10 repelling beads joined by 9 springs into a star with arms of 1, 2, 2 and 4 springs

Classical beads a to j move in a plane. Each of the springs ab, bc, cd, ce, cg, ef, gh, hi, ij has the energy r²/2, and each of the 45 pairs of beads adds 1/r², r being their distance. Springs can cross. Enclose the lowest energy E₀.

Bounds are rounded outwards (lower ones down, upper ones up), the best c down, and energies in other dimensions up. Unless stated otherwise, gaps come from the printed bounds.

For any w > 0, 1/r² ≥ m(w) − wr²/2 with m = √(2w), and equality at w = 2/r⁴. Giving each pair a weight w leaves Σ m(w) plus a quadratic form in the positions, with the matrix Ω = L − L(w), where L is the springs' graph Laplacian and L(w) that of the weights. So Ω ⪰ 0 proves E₀ ≥ Σ m(w).

Equal weights. The degrees are 1, 2, 4, 1, 2, 1, 2, 2, 2, 1, and det(λ − L) = λ(λ − 1)(λ − 2)(λ² − 3λ + 1)(λ⁵ − 12λ⁴ + 49λ³ − 79λ² + 42λ − 5). Its lowest nonzero root, 0.16548, must cover the eigenvalue 10w of L(w), so w = 0.01654 (rounded down) and E₀ ≥ 8.18.

Paths. There are 9, 11, 11, 7, 5, 2 pairs at graph distances D = 1, 2, 3, 4, 5, 6. Try w = c/D⁴. By Cauchy–Schwarz a pair's r² is at most D times the sum of r² along a shortest path, so it loads each spring there by c/D³, shared equally among such paths. The loads, divided by c, are
cg: 1 + 4/8 + 6/27 + 6/64 + 5/125 + 2/216 = 1.8652
bc ce: 1 + 4/8 + 5/27 + 3/64 + 2/125 + 1/216 = 1.7527
gh: 1 + 2/8 + 5/27 + 6/64 + 5/125 + 2/216 = 1.5782
cd: 1 + 3/8 + 3/27 + 1/64 + 1/125 = 1.5097
hi: 1 + 2/8 + 2/27 + 4/64 + 5/125 + 2/216 = 1.4358
ab ef: 1 + 1/8 + 3/27 + 2/64 + 1/125 + 1/216 = 1.28
ij: 1 + 1/8 + 1/27 + 1/64 + 3/125 + 2/216 = 1.2109
Loads up to 1 keep Ω ⪰ 0, so c ≈ 0.5361. The unrounded c gives m ≈ 1.0355, 0.2589, 0.1151, 0.0647, 0.0414, 0.0288 and E₀ ≥ 14.15. Testing Ω directly allows c = 0.6448, for 15.51.

Free weights. E is convex in the Gram matrix of the beads, so its minimum in 9 dimensions is easy to find, and its unrounded distances give the best w, here rounded down.
pairs | D | r | w | m | r in 2D
ab ef | 1 | 1.267 | 0.775 | 1.2450 | 1.27
bc ce | 1 | 1.434 | 0.473 | 0.9726 | 1.44–1.46
cd | 1 | 1.351 | 0.601 | 1.0964 | 1.35
cg | 1 | 1.466 | 0.432 | 0.9295 | 1.49
gh | 1 | 1.349 | 0.603 | 1.0982 | 1.35
hi | 1 | 1.307 | 0.686 | 1.1713 | 1.31
ij | 1 | 1.244 | 0.835 | 1.2923 | 1.24
ac cf | 2 | 2.701 | 0.0376 | 0.2742 | 2.71–2.73
bd de | 2 | 2.206 | 0.0843 | 0.4106 | 1.89–2.79
be | 2 | 2.347 | 0.0659 | 0.3630 | 2.09
bg eg | 2 | 2.444 | 0.056 | 0.3347 | 2.19–2.94
ch | 2 | 2.815 | 0.0318 | 0.2522 | 2.84
dg | 2 | 2.258 | 0.0768 | 0.3919 | 1.95
gi | 2 | 2.656 | 0.0402 | 0.2835 | 2.66
hj | 2 | 2.551 | 0.0472 | 0.3072 | 2.55
ad df | 3 | 3.296 | 0.0169 | 0.1838 | 2.89–4.06
ae bf | 3 | 3.458 | 0.0139 | 0.1667 | 3.11–3.17
ag fg | 3 | 3.590 | 0.012 | 0.1549 | 3.26–4.21
bh eh | 3 | 3.664 | 0.0111 | 0.1490 | 3.37–4.29
ci | 3 | 4.121 | 0.00693 | 0.1177 | 4.15
dh | 3 | 3.435 | 0.0143 | 0.1691 | 3.04
gj | 3 | 3.900 | 0.00864 | 0.1315 | 3.91
af | 4 | 4.412 | 0.00527 | 0.1027 | 3.94
ah fh | 4 | 4.681 | 0.00416 | 0.0912 | 4.23–5.54
bi ei | 4 | 4.911 | 0.00343 | 0.0828 | 4.61–5.59
cj | 4 | 5.365 | 0.00241 | 0.0694 | 5.39
di | 4 | 4.661 | 0.00423 | 0.0920 | 4.23
ai fi | 5 | 5.844 | 0.00171 | 0.0585 | 5.34–6.84
bj ej | 5 | 6.121 | 0.00142 | 0.0533 | 5.81–6.83
dj | 5 | 5.861 | 0.00169 | 0.0581 | 5.41
aj fj | 6 | 6.998 | 0.000833 | 0.0408 | 6.47–8.07
Ω has the diagonal 0.133, 0.516, 1.905, 0.1, 0.516, 0.133, 0.703, 0.587, 0.417, 0.101, and exact elimination finds only the positive pivots 0.133, 0.134, 0.296, 0.002, 0.282, 0.0008, 0.133, 0.09, 0.006. So E₀ ≥ 16.36. Weights of 14 digits (0.01 s) give 16.37, and with the best of 150 descents in 2D,
16.37 ≤ E₀ ≤ 16.58.

Relative to the upper bound, the gap is 51% with equal weights, 15% with paths, 6.5% with the best c and 1.3% with free weights. The relaxed optimum spans 3 dimensions (numerically), with Σx² = 50.4, 12.5, 3.54 along its principal axes. The trial has Σx² = 57.6, 11.0. Of the gap, from unrounded values, 0.3% is the quadratic form Ω, and the tangents lose 99.7%, led by the rows of bd (32.3%), bg (15.5%) and ad (11.0%). The best energies found in 1D (22.31) and in 3D (16.38) obey the same bound.